LiHe⁴⁺ at a bond length of 1 in a spheroidal cavity: a lower bound from the local energy, built term by term

An electron moves around two fixed nuclei on the z axis: A, of charge 3, at z = −0.5, and B, of charge 2, at z = 0.5. Its distances are a from A and b from B. A hard wall confines it to a + b ≤ 4. E is the ground-state energy. In atomic units, without the constant Coulomb energy between A and B,
  H = −∇²/2 + V, with V = −3/a − 2/b.
A large variational calculation gives E ≈ −6.64295 (computed). The task is to prove a lower bound without a basis set.

The configurations are |a − b| ≤ 1 ≤ a + b ≤ 4. Let c = (a² + b² − 1)/(2ab), the cosine of the angle between the directions to A and B. The lowest state is unique and has no nodes, so it is a function of a and b. With Δ = ∇²,
  |∇a|² = 1, |∇b|² = 1, ∇a·∇b = c, Δa = 2/a, Δb = 2/b.

The local energy of φ = exp(−S) is
  W = Hφ/φ = V + ΔS/2 − |∇S|²/2.
For any state ψ of this form, integration by parts gives ⟨ψ|H − W|ψ⟩ = ∫|∇ψ − ψ∇φ/φ|²/2 ≥ 0, so E ≥ inf W (Barta's inequality). Here S must be finite inside the region. It may have cusps, but no kink across a surface, which would add a delta function to W. W is concave in the coefficients of S, so optimizing them is a convex problem with one constraint for each configuration, and only a few constraints are active. Adding a multiple of f to S changes W at the rate Δf/2 − ∇S·∇f. It can raise the best bound by at most its coefficient times the sum of these rates, weighted by the active constraints' Lagrange multipliers. Limits are for ε → 0⁺. Where W diverges, the constraint is that its leading coefficient is not negative, and the rates are those of that coefficient. The rates use the printed coefficients. Multipliers and optimized values are only computed. The multipliers add up to 1, apart from those where W diverges, and negligible ones are left out. “Proved” means that W ≥ the bound, with its denominators cleared, was verified rigorously for all configurations by Bernstein subdivision. Proved bounds are rounded down, and the gaps and their percentages come from the bounds and E as printed.

Start with S = αa + βb + γ ln(4 − a − b), for which
  W = (α − 3)/a + (β − 2)/b − γ/(a(4 − a − b)) − γ/(b(4 − a − b)) − γ/(4 − a − b)² − γc/(4 − a − b)² − (α − γ/(4 − a − b))²/2 − (β − γ/(4 − a − b))²/2 − c(α − γ/(4 − a − b))(β − γ/(4 − a − b)).
With γ = 0, β = 2 and α = 3, E ≥ −12.5 is proved, which leaves a gap of 5.9 to the computed E.
At the optimum, the active constraints are:
  (1) a = 1, b = 2 (on the axis, on the side of A): multiplier 1
  (2) a = 2 − ε, b = 2 − ε (at the wall, in the midplane): ε²W → −15γ²/32 − 15γ/32, multiplier 7.8
  (3) a = 1 + ε, b = ε (at B): εW → β − γ/3 − 2, multiplier 4.5
  (4) a = ε, b = 1 + ε (at A): εW → α − γ/3 − 3, multiplier 4
Constraint (1) lies on a = b − 1, where
  W = (β − 2)/b − γ/(b(5 − 2b)) − γ/((5 − 2b)(b − 1)) − 2γ/(5 − 2b)² + (α − 3)/(b − 1) − (α + β − 2γ/(5 − 2b))²/2.

Each new term comes from a scan of simple ones, with constants sized from the variational wave function. Every candidate in turn is added, with all the coefficients roughly optimized, and one is picked by how much of the gap it closes, with a penalty for a long Δf. The other candidates shown are sampled afterwards, favouring those that gain, but leaving out any that beat it or nearly tie. Pairs of the candidates shown are tried too, though some may be skipped. A pair is kept only if it looks clearly better than those tried that include the term picked and have no tiny coefficient. The search also tries dropping a term that it added earlier, or changing any constant in it. These tries are reported only when they are adopted.

Round 1. About 50 candidates are tried for a term δf, including these:
  f = (a − b)³, Δf = −6a²/b + 30a + 6b²/a − 30b − 12ac + 12bc.
  f = a², Δf = 6.
  f = ln(2 + a² + b²), Δf = 4(7 + a² + b²)/(2 + a² + b²)².
  f = ab/(0.5 + a + b), Δf = 2a/(b(0.5 + a + b)) + 2b/(a(0.5 + a + b)) + 2c/(0.5 + a + b) − 2a(2 + c)/(0.5 + a + b)² − 2b(2 + c)/(0.5 + a + b)² + 4ab(1 + c)/(0.5 + a + b)³.
  f = (a − b)², Δf = 12 − 4a/b − 4b/a − 4c.
  f = (a − b)⁴, Δf = 8(a − b)³/a − 8(a − b)³/b + 24(1 − c)(a − b)².
With all the coefficients optimized again:
  f | rates at (1), (2), (3), (4) | weighted sum | best δ | bound
  (a − b)³ | 1.5, 0, −3, 3 | 0 | no gain (meaning under about 1% of what is left to gain)
  a² | −7, 0, 0, 0 | −7 | no gain
  ln(2 + a² + b²) | −3.8, 0, 0, 0 | −3.8 | −3.0 | −7.6
  ab/(0.5 + a + b) | −2.2, 0, 0.67, 0.67 | 3.5 | 3.1 | −7.5
  (a − b)² | −1, 0, −2, −2 | −18 | −0.44 | −7.1
  (a − b)⁴ | −2, 0, −4, −4 | −36 | −0.24 | −7.9
Keep (a − b)², so that S = αa + βb + γ ln(4 − a − b) + δ(a − b)².
With δ = −0.44, γ = −0.2, β = 1.07 and α = 2.22, E ≥ −7.11 is proved, which leaves a gap of 0.47.
At the optimum, the active constraints are:
  (1) a = 0.289, b = 1.011 (on the side of A): multiplier 0.87
  (2) a = 1.15, b = 0.15 (on the axis, on the side of B): multiplier 0.07
  (3) a = 1.3, b = 2 (on the side of A): multiplier 0.06
Constraint (2) lies on a = 1 + b, where
  W = (β − 2δ − 2)/b + (α + 2δ − 3)/(1 + b) − γ/((1 + b)(3 − 2b)) − γ/(b(3 − 2b)) − 2γ/(3 − 2b)² − (α + β − 2γ/(3 − 2b))²/2.

Round 2. About 50 candidates are tried for a term ηf, including these:
  f = b²/(1 + b²), Δf = −2(b² − 3)/(1 + b²)³.
  f = (a − b)³.
  f = ln(1.5 + a − b), Δf = 2/(a(1.5 + a − b)) − 2/(b(1.5 + a − b)) + 2(c − 1)/(1.5 + a − b)².
  f = ln(0.5 + a + b), Δf = 2/(a(0.5 + a + b)) + 2/(b(0.5 + a + b)) − 2(1 + c)/(0.5 + a + b)².
  f = (a + b)², Δf = 12 + 4a/b + 4b/a + 4c.
  f = ln(a + b), Δf = 2/(a(a + b)) + 2/(b(a + b)) − 2(1 + c)/(a + b)².
  f = ab/(5 + a + b), Δf = 2a/(b(5 + a + b)) + 2b/(a(5 + a + b)) + 2c/(5 + a + b) − 2a(2 + c)/(5 + a + b)² − 2b(2 + c)/(5 + a + b)² + 4ab(1 + c)/(5 + a + b)³.
With all the coefficients optimized again:
  f | rates at (1), (2), (3) | weighted sum | best η | bound
  b²/(1 + b²) | −0.27, 1.8, −0.58 | −0.14 | −0.43 | −7.07
  (a − b)³ | −2.8, −17, −0.36 | −3.6 | −0.11 | −6.74
  ln(1.5 + a − b) | −0.73, −2.3, −0.11 | −0.80 | −0.32 | −6.89
  ln(0.5 + a + b) | −0.15, −0.25, −1.7 | −0.25 | −0.20 | −7.04
  (a + b)² | 3.4, 5.7, −36 | 1.2 | 0.019 | −7.08
  ln(a + b) | −0.40, −0.68, −2.0 | −0.52 | −0.094 | −7.05
  ab/(5 + a + b) | 0.058, 0.62, −0.94 | 0.037 | 1.1 | −7.06
Keep (a − b)³, so that S = αa + βb + γ ln(4 − a − b) + δ(a − b)² + η(a − b)³.
With η = −0.115, δ = −0.463, γ = −0.2, β = 0.806 and α = 2.383, E ≥ −6.743 is proved, which leaves a gap of 0.10.
At the optimum, the active constraints are:
  (1) a = 0.395, b = 0.918 (on the side of A): multiplier 0.67
  (2) a = 0.15, b = 1.15 (on the axis, on the side of A): multiplier 0.15
  (3) a = 1.021, b = 0.289 (on the side of B): multiplier 0.12
  (4) a = 1.41, b = 1.95 (on the side of A): multiplier 0.06

Round 3. About 50 candidates are tried for a term ζf, including these:
  f = ln(0.5 + a + b).
  f = (a − b)⁵, Δf = 10(a − b)⁴/a − 10(a − b)⁴/b + 40(1 − c)(a − b)³.
  f = ln(a + b).
  f = ab/(5 + a + b).
  f = ln(5 + a² + b²), Δf = 4(16 + a² + b²)/(5 + a² + b²)².
With all the coefficients optimized again:
  f | rates at (1), (2), (3), (4) | weighted sum | best ζ | bound
  ln(0.5 + a + b) | −0.14, −0.14, −0.16, −1.7 | −0.24 | −0.23 | −6.689
  (a − b)⁵ | −3.2, 29, 2.8, −0.45 | 2.5 | 0.012 | −6.717
  ln(a + b) | −0.36, −0.52, −0.41, −1.9 | −0.48 | −0.10 | −6.693
  ab/(5 + a + b) | −0.041, 0.64, 0.17, −0.93 | 0.033 | 1.2 | −6.709
  ln(5 + a² + b²) | 0.42, −0.51, 0.061, −1.8 | 0.10 | 0.50 | −6.700
Keep ln(0.5 + a + b), so that S = αa + βb + γ ln(4 − a − b) + δ(a − b)² + η(a − b)³ + ζ ln(0.5 + a + b).
With ζ = −0.23, η = −0.114, δ = −0.46, γ = −0.02, β = 0.9983 and α = 2.569, E ≥ −6.691 is proved, which leaves a gap of 0.048.
At the optimum, the active constraints are:
  (1) a = 0.483, b = 1.005 (on the side of A): multiplier 0.439
  (2) a = 0.25, b = 1.25 (on the axis, on the side of A): multiplier 0.28
  (3) a = 0.24, b = 0.76 (between A and B, on the side of A): multiplier 0.17
  (4) a = 1.4, b = 1.9 (on the side of A): multiplier 0.06
  (5) a = 0.865, b = 0.135 (between A and B, on the side of B): multiplier 0.05
  (6) a = 1.11, b = 0.38 (on the side of B): multiplier 0.001
Constraint (3) lies on a = 0.5 + 0.5ℓ, b = 0.5 − 0.5ℓ for some ℓ, where
  W = 4δ + 12ηℓ + 2(3α − γ + 2ζ − 9)/(3(1 + ℓ)) + 4δℓ/(1 + ℓ) + 6ηℓ²/(1 + ℓ) + 2(3β − γ + 2ζ − 6)/(3(1 − ℓ)) − 4δℓ/(1 − ℓ) − 6ηℓ²/(1 − ℓ) − (α − β + 4δℓ + 6ηℓ²)²/2.

Round 4. About 40 candidates are tried for a term κf, including these:
  f = ln(1.2 + a − b), Δf = 2/(a(1.2 + a − b)) − 2/(b(1.2 + a − b)) + 2(c − 1)/(1.2 + a − b)².
  f = 1/(a + b), Δf = −2/(ab(a + b)³).
  f = ln(1.5 + a − b).
  f = (a − b)⁴.
  f = (a − b)⁶, Δf = 12(a − b)⁵/a − 12(a − b)⁵/b + 60(1 − c)(a − b)⁴.
  f = (a − b)⁵.
  f = (a − b)²/(0.5 + (a − b)²), Δf = 4(1 − 9a² + 18ab − 9b² + 2a⁴ − 8a³b + 12a²b² − 8ab³ + 2b⁴)/(ab(1 + 2a² − 4ab + 2b²)³).
With all the coefficients optimized again:
  f | rates at (1), (2), (3), (4), (5), (6) | weighted sum | best κ | bound
  ln(1.2 + a − b) | −2.6, 16, −7.0, −0.49, −3.6, −1.0 | 1.9 | 0.012 | −6.677
  1/(a + b) | 1.3, 2.0, −5.5, 0.59, −8.6, 1.5 | −0.20 | −0.012 | −6.688
  ln(1.5 + a − b) | −1.5, 6.4, −4.0, −0.28, −3.1, −0.85 | 0.28 | 0.069 | −6.675
  (a − b)⁴ | 2.8, −13, 7.5, 0.49, 3.5, 0.97 | −0.93 | −0.0090 | −6.685
  (a − b)⁶ | 1.8, −19, 4.8, 0.29, 9.6, 2.7 | −3.2 | −0.0055 | −6.676
  (a − b)⁵ | −2.4, 16, −6.3, −0.40, 7.1, 2.0 | 2.7 | 0.011 | −6.667
  (a − b)²/(0.5 + (a − b)²) | 0.080, −1.4, 0.25, 0.040, −6.1, −1.7 | −0.62 | −0.025 | −6.679
Keep (a − b)⁵, so that S = αa + βb + γ ln(4 − a − b) + δ(a − b)² + η(a − b)³ + ζ ln(0.5 + a + b) + κ(a − b)⁵.
With κ = 0.011, ζ = −0.23, η = −0.143, δ = −0.4762, γ = −0.029, β = 0.9854 and α = 2.567, E ≥ −6.667 is proved, which leaves a gap of 0.024.
At the optimum, the active constraints are:
  (1) a = 0.309, b = 1.187 (on the side of A): multiplier 0.553
  (2) a = 0.52, b = 0.97 (on the side of A): multiplier 0.15
  (3) a = 0.28, b = 0.72 (between A and B, on the side of A): multiplier 0.14
  (4) a = 0.8, b = 0.2 (between A and B, on the side of B): multiplier 0.1
  (5) a = 1.19, b = 2.06 (on the side of A): multiplier 0.05
  (6) a = 1.4, b = 1.8 (on the side of A): multiplier 0.007

Round 5. About 40 candidates are tried for a term νf, including these:
  f = 1/(a + b).
  f = ln(0.5 + a), Δf = 2/(a(0.5 + a)) − 1/(0.5 + a)².
  f = (a − b)⁶.
  f = ln(1.2 + a − b).
  f = (a − b)⁴.
With all the coefficients optimized again:
  f | rates at (1), (2), (3), (4), (5), (6) | weighted sum | best ν | bound
  1/(a + b) | 1.71, 1.22, −4.96, −6.25, 0.636, 0.615 | −0.15 | −0.012 | −6.6649
  ln(0.5 + a) | −0.77, −1.5, 0.86, 0.55, −1.7, −1.5 | −0.57 | no gain
  (a − b)⁶ | 0.67, 1.1, 2.5, 5.9, 0.18, 0.14 | 1.5 | 0.0093 | −6.6569
  ln(1.2 + a − b) | 1.8, −2.6, −6.5, −2.9, 0.22, −0.52 | −0.59 | −0.0046 | −6.6648
  (a − b)⁴ | −1.3, 2.2, 5.4, 5.2, −0.14, 0.37 | 0.88 | 0.011 | −6.6609
Keep (a − b)⁶, so that S = αa + βb + γ ln(4 − a − b) + δ(a − b)² + η(a − b)³ + ζ ln(0.5 + a + b) + κ(a − b)⁵ + ν(a − b)⁶.
With ν = 0.009, κ = 0.025, ζ = −0.23, η = −0.146, δ = −0.4627, γ = −0.03, β = 0.963 and α = 2.585, E ≥ −6.6572 is proved, which leaves a gap of 0.014.
At the optimum, the active constraints are:
  (1) a = 0.41, b = 1.083 (on the side of A): multiplier 0.34
  (2) a = 0.98, b = 0.52 (on the side of B): multiplier 0.33
  (3) a = 0.165, b = 0.835 (between A and B, on the side of A): multiplier 0.15
  (4) a = 0.25, b = 1.25 (on the axis, on the side of A): multiplier 0.12
  (5) a = 1.3, b = 2 (on the side of A): multiplier 0.04
  (6) a = 1.9, b = 1.4 (on the side of B): multiplier 0.01
  (7) a = 0.725, b = 0.275 (between A and B, on the side of B): multiplier 0.01
  (8) a = ε, b = 1 + ε (at A): εW → α − γ/3 − 2δ + 2ζ/3 + 3η + 5κ − 6ν − 3, multiplier 0.15
  (9) a = 1 + ε, b = ε (at B): εW → β − γ/3 − 2δ + 2ζ/3 − 3η − 5κ − 6ν − 2, multiplier 0.021

Round 6. About 40 candidates are tried for a term τf, including these:
  f = a/(a + b), Δf = 2/(a(a + b)) − 2(2 + c)/(a + b)² − 2a/(b(a + b)²) + 4a(1 + c)/(a + b)³.
  f = 1/(a + b).
  f = ln(1 + b²), Δf = 6/(1 + b²) − 4b²/(1 + b²)².
  f = (a − b)⁴.
With all the coefficients optimized again:
  f | best τ | bound
  a/(a + b) | no gain
  1/(a + b) | −0.012 | −6.6552
  ln(1 + b²) | no gain
  (a − b)⁴ | 0.0029 | −6.6543
Keep (a − b)⁴, so that S = αa + βb + γ ln(4 − a − b) + δ(a − b)² + η(a − b)³ + ζ ln(0.5 + a + b) + κ(a − b)⁵ + ν(a − b)⁶ + τ(a − b)⁴.
With τ = 0.003, ν = 0.007, κ = 0.0236, ζ = −0.23, η = −0.1435, δ = −0.4622, γ = −0.03, β = 0.9615 and α = 2.5855, E ≥ −6.6547 is proved, which leaves a gap of 0.012.

In all, S = 2.5855a + 0.9615b − 0.03 ln(4 − a − b) − 0.4622(a − b)² − 0.1435(a − b)³ − 0.23 ln(0.5 + a + b) + 0.0236(a − b)⁵ + 0.007(a − b)⁶ + 0.003(a − b)⁴
gives E ≥ −6.6547. The gap is 0.20% of the first one. Optimized, all the terms give −6.6543, and leaving out one that was added earlier would give:
  without (a − b)²: −7.31
  without (a − b)³: −6.758
  without ln(0.5 + a + b): −6.705
  without (a − b)⁵: −6.675
  without (a − b)⁶: −6.6609